Bose–Hubbard model on the chain at fixed chemical potential: moment bootstrap

Each site of the infinite chain holds any number of bosons, n = b†b. A site has 2 neighbours.
H = −Σ_⟨ij⟩ (b_i†b_j + h.c.) + 8 Σ n_i(n_i − 1) − 16 Σ n_i.
Bound e, the lowest energy per site over all particle numbers.

Bounds and proved ranges are rounded outwards (lower ends down, upper ends up). Gaps come from the rounded bounds.

For a first lower bound, dropping (b_i − b_j)†(b_i − b_j) ≥ 0 from every bond leaves 8n(n − 1) − 18n on each site. For n = 0, 1, 2, … this convex function starts 0, −18, −20, −6, 24, so e ≥ −20.

Trial states give the upper bounds −17.278 from a mean-field product with ⟨n⟩ = 1.55 and |⟨b⟩| = 0.89; −17.471 from a product of clusters of 4 sites; −17.514, −17.567, −17.575 and −17.575 from matrix-product states of bond dimension 2, 4, 8 and 12.

The bootstrap works with the moments of a large periodic lattice's ground state, which stays a ground state when averaged over the space group, complex conjugation and the global phase. Let 1 be a neighbour of site 0, and average over the choices. Then
e = −16⟨n⟩ + 8⟨b†²b²⟩ − 2⟨b₀†b₁⟩.
Minimizing this under constraints that the ground state obeys gives a lower bound. For any operators O, the matrix ⟨O†O′⟩ is positive (positivity), and ⟨[H, O]⟩ = 0 (stationarity). As no O can lower the energy, the matrix G(O, O′) = ½⟨O†[H, O′] + O′†[H, O]⟩ is positive too (stability). For example,
G(b, b) = 16⟨n⟩ − 16⟨b†²b²⟩ + 2⟨b₀†b₁⟩
G(b†, b†) = −16 + 16⟨n⟩ + 16⟨b†²b²⟩ − 2⟨b₀†b₁⟩
G(n, n) = 2⟨b₀†b₁⟩
G(b², b²) = 16⟨b†²b²⟩ − 32⟨b†³b³⟩ + 4⟨b₀†²b₀b₁⟩
G(b†b², b†b²) = −32⟨b†³b³⟩ − 16⟨b†⁴b⁴⟩ + 4⟨b₀†²b₀b₁⟩ + 2⟨b₀†³b₀²b₁⟩
G(b†², b†²) = −32 + 128⟨n⟩ + 176⟨b†²b²⟩ + 32⟨b†³b³⟩ − 8⟨b₀†b₁⟩ − 4⟨b₀†²b₀b₁⟩
G(b, b†b²) = −16⟨b†³b³⟩ + 2⟨b₀†²b₀b₁⟩

The first rung is positivity for the operators 1, b₀², b₀³, and b, b† and n on site 0 and its 2 neighbours. Later rungs add stationarity and stability, which grow with the moments in use, and these groups of operators with their adjoints (not counting any that the first rung has):
hops (16 operators): b_i†b_j, n_j on bonds with an end within two steps
far (24 operators): b within seven steps
two-step (6 operators): b_i†b_k for two-step paths that contain site 0
cubics (70 operators): b_i, n_i b_i, n_i b_j, b_i†b_j² on the hops' bonds
pairs (25 operators): b_i², b_i b_j there
quartics (37 operators): b_i†²b_i², b_i†²b_i b_j, n_i n_j there
integers: ⟨O†(n₀ − m)(n₀ − m − 1)O′⟩ is positive, for m = 0…3 and O of degree 2 or less
Each dual certificate is checked in interval arithmetic. Its residual is controlled by a priori bounds ⟨b†ᵏbᵏ⟩ ≤ 2.2, 2.4, 1.7, 0.41, … for k = 1, 2, …, which follow from G(bᵏ, bᵏ) ≥ 0.

Each row keeps the earlier constraints. Where there was a choice, the first column shows the gap that each candidate would leave, and the best was taken. Gaps to −17.575 are relative to the size of the best trial state's hopping energy, which is 1.87.
gap if added | added | moments | largest matrix | e ≥ | gap | seconds (other candidates excluded)
– | first rung | 7 | 4 | −21.126 | 190% | 0.03
– | stationarity and stability | 10 | 4 | −21.126 | 190% | 0.02
hops 57%, far 190%, two-step 150%, cubics 87%, pairs 190%, quartics 86%, integers 129% | hops | 65 | 20 | −18.633 | 57% | 0.06
far 57%, two-step 53%, cubics 56%, pairs 57%, quartics 15%, integers 47% | quartics | 200 | 57 | −17.848 | 15% | 0.3
far 14%, two-step 13%, cubics 14%, pairs 15%, integers 10% | integers | 250 | 57 | −17.763 | 10% | 0.3
far 9.8%, two-step 8.6%, cubics 8.9%, pairs 10% | two-step | 378 | 63 | −17.735 | 8.6% | 0.7
far 8.6%, cubics 7.9%, pairs 8.5% | cubics | 778 | 63 | −17.722 | 7.9% | 2
far 7.9%, pairs 7.9% | far | 883 | 63 | −17.722 | 7.9% | 3
– | pairs | 956 | 63 | −17.722 | 7.9% | 4
The last rung has 93 stationarity equations. Its gap is 35% without stability, 13% without hops, 12% without integers, 10% without quartics, 8.8% without two-step, 8.5% without cubics, 8.5% without stationarity and still 7.9% without far or without pairs.

Some optimal moments of the first and last rungs follow. They are uncertified, and quantities at an optimum use their unrounded values. Extremizing a moment on the last rung, with the energy held below the best trial state's, proves a range for it. A dash marks a first-rung moment that isn't in e.
moment | first rung | last rung | proved range
⟨n⟩ | 1.62 | 1.58 | 1.40 to 1.76
⟨b†²b²⟩ | 1.02 | 1.19 | 0.82 to 1.55
⟨b₀†b₁⟩ | 1.62 | 0.99 | 0.85 to 1.06
⟨n₀n₁⟩ | – | 2.37 | 1.85 to 2.98
⟨b†³b³⟩ | – | 0.08 | 0.02 to 0.18
At the last optimum, G(b, b†b²)² ≤ G(b, b) G(b†b², b†b²) reads 0.957² ≤ 8.24 × 1.98. The density is strictly between 1 and 2, which excludes a Mott insulator of integer filling. In all, −17.722 ≤ e ≤ −17.575. Fitted to the last rung's moments, the operator A ≈ b₀ + 1.83n₀b₀ − 2.18 Σ_j b_j + 1.03n₀ Σ_j b_j − 0.73 Σ_j n_j b_j has ⟨A†A⟩ = 0.11 before rounding, against 1.6 for its first term alone, so its square is a nearly tight constraint.

With stationarity, stability, hops, quartics and integers added, at other chemical potentials:
coefficient of Σ n | e ≥ | trial state's e | ⟨n⟩
−8 | −8.265 | −8.248 | 0.995 to 1.008
−12 | −12.306 | −12.248 | 0.99 to 1.25
−20 | −24.99 | −24.74 | 1.77 to 2.05
−24 | −32.93 | −32.74 | 1.93 to 2.14